Ground-state bootstrap of a pair of double wells

On the whole of ℝ², with ħ = 1, H = ½(p_x² + p_y²) + V and
  V = −(x² + y²) + 0.25(x⁴ + y⁴) + 3(x − y)² + 0.25x.
Bound the ground energy E₀ on both sides.

Bounds, including derived ones, are rounded outwards (lower ones down, upper ones up). Widths, growth factors and percentages come from the printed numbers, and keep two significant digits.

Expanded, V = 0.25x⁴ + 0.25y⁴ + 2x² − 6xy + 2y² + 0.25x. The partial derivatives of V are
  V_x = x³ + 4x − 6y + 0.25
  V_y = y³ − 6x + 4y
Stationarity, ⟨[H, O]⟩ = 0, gives
  O = xp_x: ⟨p_x²⟩ = ⟨x⁴⟩ + 4⟨x²⟩ − 6⟨xy⟩ + 0.25⟨x⟩
  O = yp_y: ⟨p_y²⟩ = ⟨y⁴⟩ − 6⟨xy⟩ + 4⟨y²⟩
  O = p_x: ⟨x³⟩ + 4⟨x⟩ − 6⟨y⟩ + 0.25 = 0
  O = p_y: ⟨y³⟩ − 6⟨x⟩ + 4⟨y⟩ = 0
So E₀ = ⟨ε⟩, with ε = 0.75x⁴ + 0.75y⁴ + 4x² − 12xy + 4y² + 0.375x.

Every state has ⟨O†O⟩ ≥ 0, and the ground state also has ⟨O†[H, O]⟩ ≥ 0, as O cannot lower its energy. For O = ∂_x + W, with a polynomial W, these are ⟨P⟩ ≥ 0 and ⟨N⟩ ≥ 0, where
  P = xV_x + W² − W_x, N = ½V_xx − 2WV_x + 0.5|∇W|², and likewise in the other variables.

From below:
  O = ∂_x + 0.5 + 1.8x − 1.6y − 0.1x² − 0.1y²: P₁ = 1.01x⁴ + 0.02x²y² + 0.01y⁴ − 0.36x³ + 0.32x²y − 0.36xy² + 0.32y³ + 7.14x² − 11.76xy + 2.46y² + 2.25x − 1.6y − 1.55
  O = ∂_y + 0.4 − 1.6x + 1.8y − 0.1x² − 0.1y²: P₂ = 0.01x⁴ + 0.02x²y² + 1.01y⁴ + 0.32x³ − 0.36x²y + 0.32xy² − 0.36y³ + 2.48x² − 11.76xy + 7.16y² − 1.28x + 1.64y − 1.64
  ε − 0.5P₁ − 0.5P₂ = 0.24x⁴ − 0.02x²y² + 0.24y⁴ + 0.02x³ + 0.02x²y + 0.02xy² + 0.02y³ − 0.81x² − 0.24xy − 0.81y² − 0.11x − 0.02y + 1.595
This equals −0.37 + vᵀGv, where the positive pivots of G's Gaussian elimination show that it is a sum of squares:
  v = (y², x², y, x, 1), G = [0.24, −0.01, 0.01, 0.01, −0.48; −0.01, 0.24, 0.01, 0.01, −0.46; 0.01, 0.01, 0.15, −0.12, −0.01; 0.01, 0.01, −0.12, 0.11, −0.055; −0.48, −0.46, −0.01, −0.055, 1.965], pivots ≈ 0.24, 0.24, 0.15, 0.011, 0.026
Hence E₀ ≥ −0.37.

From above:
  O = ∂_x + 2x − 0.3y: N₃ = −4x⁴ + 0.6x³y − 14.5x² + 26.4xy − 3.6y² − x + 0.15y + 4.045
  O = ∂_y − 0.3x + 2y: N₄ = 0.6xy³ − 4y⁴ − 3.6x² + 26.4xy − 14.5y² + 4.045
  −ε − 0.225N₃ − 0.225N₄ − 0.028V_x − 0.04V_y = 0.15x⁴ − 0.135x³y − 0.135xy³ + 0.15y⁴ − 0.028x³ − 0.04y³ + 0.0725x² + 0.12xy + 0.0725y² − 0.022x − 0.02575y − 1.82725
This equals −1.87 + vᵀGv:
  v = (y², xy, x², y, x, 1), G = [0.15, −0.0675, −0.08, −0.02, 0.02, −0.01; −0.0675, 0.16, −0.0675, −0.02, −0.02, 0.02; −0.08, −0.0675, 0.15, 0.02, −0.014, −0.01; −0.02, −0.02, 0.02, 0.0925, 0.04, −0.012875; 0.02, −0.02, −0.014, 0.04, 0.0925, −0.011; −0.01, 0.02, −0.01, −0.012875, −0.011, 0.04275], pivots ≈ 0.15, 0.13, 0.025, 0.076, 0.068, 0.038
Hence E₀ ≤ 1.87.

Give weight 1 to x and y and weight 2 to each momentum. Both conditions, for all O up to a total weight, and stationarity, for products of two such O, form a semidefinite program in the moments. Its least and greatest ⟨H⟩ bound E₀, and its duals are checked exactly. The width between the bounds is relative to the zero-point energy, E₀ − min V ≈ 2.91.

constraints | free moments | lower | upper | width | seconds
⟨V⟩ with position moments only | 14 | −2.3584 | none | — | 0.01
weight 2, without ⟨O†[H, O]⟩ ≥ 0 | 11 | −0.25 | none | — | 0.01
weight 2 (8 operators) | 17 | −0.25 | 1.35 | 0.55 | 0.02
weight 3 (16 operators) | 35 | 0.501 | 1.23 | 0.25 | 0.09
weight 4 (30 operators) | 52 | 0.54848 | 1.10 | 0.19 | 0.4
weight 5 (50 operators) | 85 | 0.549332 | 0.5510 | 5.7×10⁻⁴ | 3
weight 6 (80 operators) | 115 | 0.54934777 | 0.5493496 | 6.3×10⁻⁷ | 14
weight 7 (120 operators) | 167 | 0.54934786 | 0.54934787 | 3.4×10⁻⁹ | 70

Trial states give E₀ ≤ 0.77 (Hartree product) and E₀ ≤ 0.54934787 (44 oscillator states a variable). The bootstrap's upper bound passes the first at weight 5.

With constraints left out at weight 5, each bound's distance from the opposite end of the best interval, [0.54934786, 0.54934787], grows by the factor in brackets:

restriction | lower | upper
no product of two momenta | 0.54902 (×21) | 1.08 (×320)
no O above weight 2 mixes variables | 0.54889 (×29) | 1.11 (×340)
⟨O†O⟩ only without momenta | 0.549264 (×5.3) | 1.02 (×280)
⟨O†[H, O]⟩ ≥ 0 only to weight 4, stationarity kept | 0.54848 (×55) | 1.10 (×330)
no O of weight 5 acts on y | 0.549266 (×5.2) | 0.92 (×220)

The same constraints bound other means. The further columns are uncertified.

mean of | certified at weight 5 | a loose optimum at weight 2, without ⟨O†[H, O]⟩ ≥ 0 | Hartree product state
x | [−1.1982, −1.1909] | −0.039 | −1.28
y | [−1.1811, −1.1738] | −0.023 | −1.26
x² | [1.6807, 1.6828] | 2.01 | 1.79
y² | [1.6421, 1.6440] | 2.01 | 1.75
xy | [1.5308, 1.5328] | 1.87 | 1.61
x⁴ | [4.1275, 4.1342] | 4.07 | 4.31
p_x² | [1.3674, 1.3693] | 0.90 | 1.52

The variance of x is at least 0.245, so the dipole sum rule makes its polarizability at least 4 × 0.245² ≥ 0.240. A Gaussian with variances 0.16 and 0.16, centred at (−1.3, −1.3), gives E₀ ≤ 0.776, above the best upper bound by 7.8% of the zero-point energy. The harmonic approximation min V + ½Σω, with min V ≈ −2.358 and ω ≈ 2.06, 4.03, gives 0.687, which is provably too high.